Spin-3/2 Ising model on the zincblende lattice, with J₁, h and D

The infinite zincblende lattice has sites (0,0,0) of type A and (1,1,1) of type B, repeated with periods (2,2,0), (2,0,2) and (0,2,2), with metric R² = x² + y² + z². Each site has a doubled spin S = ±1 or ±3, and H = Σ J SᵢSⱼ + Σ D Sᵢ² − Σ h Sᵢ, counting each pair once, with couplings labelled by symmetry class.

class | R² | example | pairs per site
1 | 3 | (0,0,0) to (1,1,1), A–B | 2

Bound the ground-state energy per site, E₀, for (J₁, h, D) = (−5, 1, 1) and (2, 21, 1).

With spatial averages M = ⟨S⟩, Q = ⟨S²⟩ and C = ⟨SᵢSⱼ⟩, the energy per site is E = 2J₁C₁ − (1/2)hM_A − (1/2)hM_B + (1/2)DQ_A + (1/2)DQ_B. An inequality that holds in every state of a small cluster can be averaged over all the cluster's symmetry images. That makes it a linear constraint on these moments in any configuration, periodic or not. Below, a, b, c, … are the values on a cluster's sites, in order, and brackets give the classes of their pairs. Each step adds a constraint that the last optimum violates, and minimizes E again. The steps were picked from a wider search, with the final certificate known.

For (−5, 1, 1), E = −(1/2)M_A − (1/2)M_B + (1/2)Q_A + (1/2)Q_B − 10C₁. Term by term, E ≥ −92 at the moments (M_A, M_B, Q_A, Q_B, C₁) = (3, 3, 1, 1, 9).
On the site a (0,0,0) [type A], ⟨(a−2)²⟩ = 4 − 4M_A + Q_A ≥ 1, as the sum is odd, so L₁ = 3 − 4M_A + Q_A ≥ 0. It was −8 at the last optimum; now linear programming gives E ≥ −91 at (1, 3, 1, 1, 9).
On (1,1,1) [type B], (a−2)² ≥ 1 gives L₂ = 3 − 4M_B + Q_B ≥ 0. It was −8; now E ≥ −90 at (1, 1, 1, 1, 9).
On (0,0,0), (1,1,1) [types AB; in class 1], (a−b−1)² ≥ 1 gives L₃ = −2M_A + 2M_B + Q_A + Q_B − 2C₁ ≥ 0. It was −16; now E ≥ −86 at (−1, 3, 1, 9, 9).
On the sites of L₃, (a−b+1)² ≥ 1 gives L₄ = 2M_A − 2M_B + Q_A + Q_B − 2C₁ ≥ 0. It was −16; now E ≥ −84 at (3, 3, 9, 9, 9).
The certificate is E + 84 = (3/8)L₃ + (1/8)L₄ + (3 − M_B) + 9(9 − C₁), in which no term is negative. From above, a search of periodic cells suggests S = +3 everywhere. Per cell SᵢSⱼ sums to 36 over 4 pairs, which matches the optimum, so E₀ = −84.
Relative to the ordering energy (a uniformly random configuration’s energy minus this one’s), 5 + 84 = 89, the gap went 9.0%, 7.9%, 6.7%, 2.2%, 0, and dropping one constraint reopens it to 2.2% (L₃) or 2.2% (L₄). For general couplings the multipliers are (h + 2D)/8 on L₃, (2D − h)/8 on L₄, h on (3 − M_B), 0 on (9 − Q_B) and −2J₁ − D on (9 − C₁). Varying D alone, the proof holds for 1/2 ≤ D ≤ 10.

For (2, 21, 1), E = −(21/2)M_A − (21/2)M_B + (1/2)Q_A + (1/2)Q_B + 4C₁. With L₁ to L₄, E ≥ −90 at (3, 3, 9, 9, −9).
On the sites of L₃, (a+b−3)² ≥ 1 gives L₅ = 8 − 6M_A − 6M_B + Q_A + Q_B + 2C₁ ≥ 0. It was −28; now E ≥ −41 at (3, −5/3, 9, 9, −9).
On the sites of L₃, (a+b−1)² ≥ 1 gives L₆ = −2M_A − 2M_B + Q_A + Q_B + 2C₁ ≥ 0. It was −8/3; now E ≥ −40 at (3, −1, 9, 9, −7).
On the sites of L₃, −3a − 3b + ab ≥ −9 in all 4² states, so L₇ = 9 − 3M_A − 3M_B + C₁ ≥ 0. It was −4; now E ≥ −28 at (3, −1, 9, 1, −3).
The certificate is E + 28 = (1/8)L₅ + (3/8)L₆ + 3L₇. Take S = +3 on type A and S = −1 on type B. Per cell SᵢSⱼ sums to −12 over 4 pairs, which matches the optimum, so E₀ = −28.
Relative to the ordering energy, 5 + 28 = 33, the gap went 188%, 39%, 36%, 0, and dropping one constraint reopens it to 1.5% (L₅), 9.1% (L₆) or 36% (L₇). For general couplings the multipliers are 0 on L₁, (h + 4D − 12J₁)/8 on L₅, (12J₁ − h)/8 on L₆, 2J₁ − D on L₇ and 0 on (−1 + Q_B). Varying D alone, the proof holds for 3/4 ≤ D ≤ 4. Below 3/4 the structure is beaten by S = −3 on type A and S = +3 on type B, with moments (−3, 3, 9, 9, −9).

The searches whose results were kept took 0.2 s.